An electron in a layer with a magnetic field: hypervirial bounds

In effective atomic units, H = −½ d²/dz² + 2(z − 0.5)² acts in the 1D continuum region 0 < z < 2, with ψ = 0 on both walls. A magnetic field B = 2 lies in the plane of the walls, and the momentum along them centres its parabola at z = 0.5. Use moments of the density to locate E, the second level, and its force on the wall at z = R = 2, meaning −∂E/∂R at fixed potential.

Bounds, including intermediate ones, are rounded outwards (lower ones down, upper ones up). Gaps come from the printed numbers.

With z = 2x and e = 8E, u = ψ obeys −u″ + Qu = eu, where Q = 4 − 32x + 64x². Let ∫u² dx = 1 and w = u′(1)². For g(0) = 0, the commutator with g∂ + ∂g gives ⟨Dg⟩ = g(1)w, where Dg = ½g‴ + 2(e − Q)g′ − Q′g. So
  g = x: w = 2e − 8 + 96⟨x⟩ − 256⟨x²⟩
  g = x²: w = 4e⟨x⟩ − 16⟨x⟩ + 160⟨x²⟩ − 384⟨x³⟩
  g = x³: w = 6e⟨x²⟩ + 3 − 24⟨x²⟩ + 224⟨x³⟩ − 512⟨x⁴⟩
  g = x⁴: w = 8e⟨x³⟩ + 12⟨x⟩ − 32⟨x³⟩ + 288⟨x⁴⟩ − 640⟨x⁵⟩
  g = x⁵: w = 10e⟨x⁴⟩ + 30⟨x²⟩ − 40⟨x⁴⟩ + 352⟨x⁵⟩ − 768⟨x⁶⟩
  g = x⁶: w = 12e⟨x⁵⟩ + 60⟨x³⟩ − 48⟨x⁵⟩ + 416⟨x⁶⟩ − 896⟨x⁷⟩
  g = x⁷: w = 14e⟨x⁶⟩ + 105⟨x⁴⟩ − 56⟨x⁶⟩ + 480⟨x⁷⟩ − 1024⟨x⁸⟩
  g = x⁸: w = 16e⟨x⁷⟩ + 168⟨x⁵⟩ − 64⟨x⁷⟩ + 544⟨x⁸⟩ − 1152⟨x⁹⟩
If Dg > 0 inside and g(1) ≤ 0, the two sides have opposite signs, so no level has that e. Dg is linear in e, so checking two energies excludes all between. The windows below are placed knowing the levels, from local-energy bounds.

g = −x − 25x² + 19x³ + 575x⁴ − 1929x⁵ + 2553x⁶ − 1558x⁷ + 366x⁸ has g(1) = 0 and
  Dg = e(−2 − 100x + 114x² + 4600x³ − 19290x⁴ + 30636x⁵ − 21812x⁶ + 5856x⁷) + 65 + 7204x − 62070x² + 148636x³ + 69442x⁴ − 1108064x⁵ + 2630768x⁶ − 3058752x⁷ + 1794496x⁸ − 421632x⁹.
At e = 20 that is 25 + 5204x − 59790x² + 240636x³ − 316358x⁴ − 495344x⁵ + 2194528x⁶ − 2941632x⁷ + 1794496x⁸ − 421632x⁹, which stays above 1.2 on 0 < x < 1, coming closest near x = 0.51.
At e = 32 that is 1 + 4004x − 58422x² + 295836x³ − 547838x⁴ − 127712x⁵ + 1932784x⁶ − 2871360x⁷ + 1794496x⁸ − 421632x⁹, which stays above 0.9 on 0 < x < 1, coming closest near x = 0.
This excludes 20 ≤ e ≤ 32.

g = x − 17x² − 18x³ + 489x⁴ − 1497x⁵ + 1971x⁶ − 1224x⁷ + 295x⁸ has g(1) = 0 and
  Dg = e(2 − 68x − 108x² + 3912x³ − 14970x⁴ + 23652x⁵ − 17136x⁶ + 4720x⁷) − 62 + 6236x − 47454x² + 105108x³ + 81408x⁴ − 884952x⁵ + 2038176x⁶ − 2372416x⁷ + 1413856x⁸ − 339840x⁹.
At e = 33 that is 4 + 3992x − 51018x² + 234204x³ − 412602x⁴ − 104436x⁵ + 1472688x⁶ − 2216656x⁷ + 1413856x⁸ − 339840x⁹, which stays above 3.4 on 0 < x < 1, coming closest near x = 0.24.
At e = 36 that is 10 + 3788x − 51342x² + 245940x³ − 457512x⁴ − 33480x⁵ + 1421280x⁶ − 2202496x⁷ + 1413856x⁸ − 339840x⁹, which stays above 0.98 on 0 < x < 1, coming closest near x = 0.64.
This excludes 33 ≤ e ≤ 36.

Local-energy bounds show that the second level is the only one between e = 36 and 73, with the next Δ ≈ 49.9 higher. For each degree of g, linear programs extend chains of excluded windows inwards from those two values until the steps become small, each aimed part of the way to the known level and checked exactly. On what is left, any g with g(1) = 1 puts w between the extremes of Dg.
degree | new windows | e ≥ | e ≤ | gap/Δ | w ≥ | w ≤ | seconds
4 | 0 | 36 | 73 | 0.74 | – | – | 0.04
6 | 0 | 36 | 73 | 0.74 | – | – | 0.06
8 | 1 | 36 | 73 | 0.74 | – | – | 0.09
10 | 3 | 45 | 73 | 0.56 | – | – | 0.2
12 | 14 | 47.4 | 49.2 | 0.036 | 52.3 | 55.4 | 0.5
14 | 9 | 48.01 | 48.24 | 0.0046 | 53.36 | 53.76 | 0.5
16 | 12 | 48.095 | 48.121 | 5.2e-4 | 53.512 | 53.556 | 0.7
The best of these give 6.0118 ≤ E ≤ 6.0152, and the force w/(2R³) = w/16 lies between 3.3445 and 3.3473.

The eigenfunction has e ≈ 48.11, ⟨x⟩ ≈ 0.5102 and ⟨x²⟩ ≈ 0.3268 (uncertified), so the first relation reads w ≈ 96.22 − 8.00 + 48.98 − 83.66 ≈ 53.5.